Finite-size gap criteria for a qutrit chain with a matrix-product ground state

On an infinite chain with the states |0⟩, |1⟩, |2⟩, Ω has amplitudes ⋯A(s₁)A(s₂)⋯, where
A(0) = [[1,−1], [−1,−1]]
A(1) = [[2,1], [2,−1]]
A(2) = [[1,−1], [1,1]]
In H = Σhᵢ, each h projects 2 adjacent sites on the kernel of their density matrix in Ω. Bound the bulk gap Δ.

All bounds are rounded outwards (lower ones down, upper ones up). The percentage width comes from the printed bounds, as does the percentage after “at least”, which is rounded down.

The entries of A(s₁)A(s₂) give the 2-site states that occur in Ω:
(1,1): 2|00⟩ + |10⟩ + 6|11⟩ + 3|12⟩ + 2|20⟩
(1,2): 2|01⟩ − 2|02⟩ − 3|10⟩ + |11⟩ − |12⟩ + 2|21⟩ − 2|22⟩
(2,1): −4|01⟩ − 2|02⟩ + 3|10⟩ + 2|11⟩ + |12⟩ + 4|21⟩ + 2|22⟩
(2,2): 2|00⟩ − |10⟩ + 3|11⟩ − 3|12⟩ − 2|20⟩
They span 4 of 9 dimensions. Products of length 2 span all 2×2 matrices and 3 sites have exactly 4 zero-energy states. So on any longer stretch those differ only by their end indices, and Ω is the infinite chain's only one. The range of h is the orthogonal complement, spanned by these vectors:
|01⟩ + |02⟩ + |21⟩ + |22⟩
|10⟩ − |12⟩ + |20⟩ − |22⟩
|01⟩ + |02⟩ + |10⟩ + |12⟩ − 2|20⟩ + |21⟩ − |22⟩
|01⟩ − 2|02⟩ + |10⟩ − |12⟩ + |20⟩ − |21⟩ + |22⟩
9|00⟩ − 4|11⟩ + 2|12⟩ + 2|21⟩ − |22⟩

H² is H plus anticommutators, and only those of overlapping terms can be negative. Projectors obey {h₁,h₂} ≥ −c(h₁ + h₂), where c² is the largest eigenvalue x < 1 of h₁h₂. Its distinct blocks with such an x above 0:
On the 27 states connected to |000⟩ h₁ and h₂ have ranks 15 and 15; x = 0.5824
So c ≤ 0.764: H² ≥ (1 − 2c)H has coefficient −0.528 and fails.

Finite-size criteria. Let εₘ be the least nonzero level of m consecutive terms. Here ε₅ ≥ 0.2042, so for weights wⱼ the translates of (Σwⱼhⱼ)² sum to at least ε₅(Σwⱼ)²H/5, by Cauchy–Schwarz. That sum counts the products of terms n apart with weight qₙ = Σwⱼwⱼ₊ₙ. Compared with q₁H², it lacks only products of commuting terms, which are ≥ 0, and h² = h bounds its excess.
Knabe's flat weights: w = (1, 1, 1, 1, 1), q = (5, 4, 3, 2, 1), so 4H² + H ≥ (5²/5)·0.2042H, and Δ ≥ 0.00525.
Gosset and Mozgunov's j(m + 1 − j): w = (5, 8, 9, 8, 5), q = (259, 224, 154, 80, 25), so 224H² + 35H ≥ (35²/5)·0.2042H, and Δ ≥ 0.0670.

The transfer map E(X) = ΣA(s)XA(s)ᵀ is [[6,0,0,3], [4,−2,2,−1], [4,2,−2,−1], [6,0,0,3]] on X₁₁,X₁₂,X₂₁,X₂₂. From (x + 4)x²(x − 9) = 0 its top eigenvalue is λ = 9, with left eigenvector L = diag(2, 1) and right R = [[3,1], [1,3]]. The next in modulus is −4, so the correlation length is 1.23.

One site has density matrix [[16,0,0], [0,49,8], [0,8,16]]/81. A single mode Σₓe^(ikx)(Oₓ − ⟨O⟩)Ω is orthogonal to Ω, so Δ is at most its energy f/S, where f and S are the Fourier sums over all x of ⟨O₀†HOₓ⟩ and of the connected Cₓ = ⟨O₀†Oₓ⟩. Cₓ and S come from unrounded values:
O | ⟨O⟩ | C₀, C₁, C₂ | f | k | S | Δ ≤
|0⟩⟨0| | 16/81 | 0.159, 68/6561, 16/6561 | 184/693 + (8/693) cos k | 0 | 0.184 | 1.51
|0⟩⟨1| | 0 | 49/81, −64/729, 32/729 | 57/77 + (10/99) cos k | π | 0.9473 | 0.675
|0⟩⟨2| | 0 | 16/81, −4/729, −16/729 | 184/693 − (8/693) cos k | π/2 | 176/729 | 1.10
|1⟩⟨0| | 0 | 16/81, −64/729, 32/729 | 848/6237 + (32/6237) cos k | π | 656/1215 | 0.243
|1⟩⟨1| | 49/81 | 0.239, 272/6561, 64/6561 | 0.2706 + (40/891) cos k | 0 | 0.3414 | 0.925
|1⟩⟨2| | 8/81 | 0.188, −64/6561, −32/6561 | 848/6237 − (32/6237) cos k | 2π/3 | 0.2074 | 0.668
|2⟩⟨0| | 0 | 16/81, −4/729, −16/729 | 1328/6237 | π/2 | 176/729 | 747/847
|2⟩⟨1| | 8/81 | 0.595, −64/6561, −32/6561 | 0.6146 + (14/891) cos k | 2π/3 | 0.6149 | 0.987
|2⟩⟨2| | 16/81 | 0.159, 68/6561, 16/6561 | 0.2129 − (256/6237) cos k | 0 | 0.1841 | 0.934
Optimizing a plane wave of one tensor B that replaces the A's on 1, 2, 3, 4, 5 sites (8, 24, 72, 216, 648 parameters, 1 s) gives Δ ≤ 0.186, 0.1635, 0.1627, 0.1627, 0.1627 at k = π.

The lower bounds from each length follow. A semidefinite program also finds a γ for which H² − γH splits into positive m-term pieces and positive distant products, so Δ ≥ γ.
m | largest matrix | εₘ ≥ | Knabe | Gosset–Mozgunov | unknowns in the program | γ | seconds
2 | 27 | 0.2368 | none | none | 15 | fails (≈ −0.26) | <0.01
3 | 81 | 0.2290 | none | none | 276 | 0.150 | 0.08
4 | 243 | 0.2159 | none | 0.0189 | 3003 | 0.1615 | 8
5 | 729 | 0.2042 | 0.00525 | 0.0670 | – | not run | 0.5

So 0.1615 ≤ Δ ≤ 0.1627, a width of 0.74% of the upper bound. The level ε₅ exceeds Δ by at least 25%.

Multiplying A(0) by t and rebuilding h gives these brackets, from γ on 3 terms and B on 4 sites:
t | correlation length | Δ
1/3 | 1.18 | 0 to 0.00811
1/2 | 1.02 | 0.00980 to 0.0333
1 | 1.23 | 0.150 to 0.163
2 | 2.58 | 0.0440 to 0.0566
3 | 4.77 | 0 to 0.0102
So t = 1 has a larger gap than t = 1/2, despite its longer correlation length.